How much charge puts NH⁷⁺'s 1sσ level at −32?

An electron in ℝ³ has H = −½Δ − λ(7/r_A + 1/r_B) in atomic units, with A and B fixed 0.25 apart. 1sσ is the lowest level with axial angular momentum 0. We enclose the coupling λ at which its energy is −32.

Bounds are rounded outwards (lower ones down, upper ones up), and the denominator ⟨P·WP⟩ is rounded down. Gaps come from the printed bounds.

Put ξ = (r_A+r_B)/0.25, η = (r_B−r_A)/0.25 and ψ = e^(−ξ)P(ξ,η). Times 2r_Ar_B, the equation becomes LP = λWP, with W = 2ξ + 1.5η ≥ 0.5 and
LP = −(ξ²−1)(P_ξξ − 2P_ξ) − 2ξ(P_ξ − P) − (1−η²)(P_ηη − P) + 2ηP_η.
L is symmetric for the weight e^(−2ξ), under which ξ and η are independent, with ⟨ξ⟩ = 3/2, ⟨ξ²⟩ = 5/2, ⟨η²⟩ = 1/3, ⟨η⁴⟩ = 1/5, ⟨η⁶⟩ = 1/7, ⟨η⁸⟩ = 1/9 and ⟨η¹⁰⟩ = 1/11.

λ is the lowest eigenvalue of this problem, and Temple's bound needs a floor ρ under the second. The values of 1/λ are the eigenvalues of the attraction relative to −½Δ + 32. For one charge Z they are (1/8)Z times 1 (once), 1/2, 1/3, …, from hydrogen's levels at m = 0. By Weyl's inequality, the sum's second is at most A's second plus B's first. So 1/λ₂ ≤ (7/8)(1/2) + (1/8)(1), and ρ = 16/9 will do. Adding the two top ones already gives λ ≥ 1.

L acts as
L(1) = 1 + 2ξ − η²,
L(η) = 3η + 2ξη − η³,
L(η²) = −2 + 7η² + 2ξη² − η⁴,
L(η³) = −6η + 13η³ + 2ξη³ − η⁵,
so P = 7 + 6η + 3η² + η³ has LP = 1 + 14ξ + 12η + 12ξη + 14η² + 6ξη² + 7η³ + 2ξη³ − 3η⁴ − η⁵ and WP = 14ξ + 10.5η + 12ξη + 9η² + 6ξη² + 4.5η³ + 2ξη³ + 1.5η⁴.
Then ⟨P·LP⟩/⟨P·WP⟩ ≈ 316.4413/296.3142, the mean, is between 1.06792 and 1.06793, so λ ≤ 1.06793. The residual f = LP − 1.07WP is
1 − 0.98ξ + 0.765η − 0.84ξη + 4.37η² − 0.42ξη² + 2.185η³ − 0.14ξη³ − 4.605η⁴ − η⁵.
Averaged over η, f² is about 3.4298 − 4.4932ξ + 1.5551ξ², and its exact coefficients give ⟨f²⟩ ≤ 0.578. The variance is at most ⟨f²/W⟩/⟨P·WP⟩, and W ≥ 0.5 puts that under 0.578/(0.5×296.3142) ≤ 0.00391. Temple's bound, mean − variance/(ρ − mean), is λ ≥ 1.06792 − 0.00391/(16/9 − 1.06793) ≥ 1.0624.

Goerisch's device recovers what W ≥ 0.5 wastes: for any polynomial w, ⟨f²/W⟩ ≤ 2⟨fw⟩ − ⟨Ww²⟩ + ⟨(f−Ww)²⟩/0.5. From 1.16 at w = 0, the best w of degrees (0,1) in ξ and η gives 0.989 (λ ≥ 1.06321), (1,2) gives 0.470 (λ ≥ 1.06568), (1,4) gives 0.272 (λ ≥ 1.06662), (2,6) gives 0.202 (λ ≥ 1.06695) and (4,8) gives 0.186 (λ ≥ 1.06703).

At w = 0, dropping any term but the 7 from 7 + 6η + 3η² + η³ leaves only λ ≤ 1.20 without 6η, [0.67, 1.09] without 3η² and [1.033, 1.070] without η³.

Lehmann's method maximizes Temple's bound over all P of given degrees in ξ and η, still with ρ = 16/9. The small w has the same degrees as P, and the large w, which the gap refers to, one more in ξ and two more in η. Each row raises whichever degree turns out to help more.
degrees | λ ≥ (small w) | λ ≥ (large w) | λ ≤ | gap/λ | time
(0,0) | none | 0.870 | 1.223 | 33% | 1 ms
(0,1) | 0.909 | 1.037 | 1.086 | 4.6% | 2 ms
(0,2) | 1.0499 | 1.0633 | 1.0687 | 0.51% | 3 ms
(0,3) | 1.06392 | 1.06693 | 1.06787 | 0.088% | 4 ms
(1,3) | 1.06683 | 1.06738 | 1.06766 | 0.026% | 10 ms
(1,4) | 1.067343 | 1.067552 | 1.067632 | 0.0075% | 20 ms
(2,4) | 1.067572 | 1.067607 | 1.067624 | 0.0016% | 30 ms
(3,4) | 1.0676035 | 1.0676166 | 1.0676230 | 0.00060% | 60 ms
(3,5) | 1.0676158 | 1.0676204 | 1.0676228 | 0.00022% | 0.1 s

By scaling, charges 7 and 1 at the distance 0.25λ have the energy (−32)/λ². By the virial theorem, distance times energy falls as they part, so NH⁷⁺ at 0.25 has 1sσ above (−32)/1.06762 ≥ −29.98.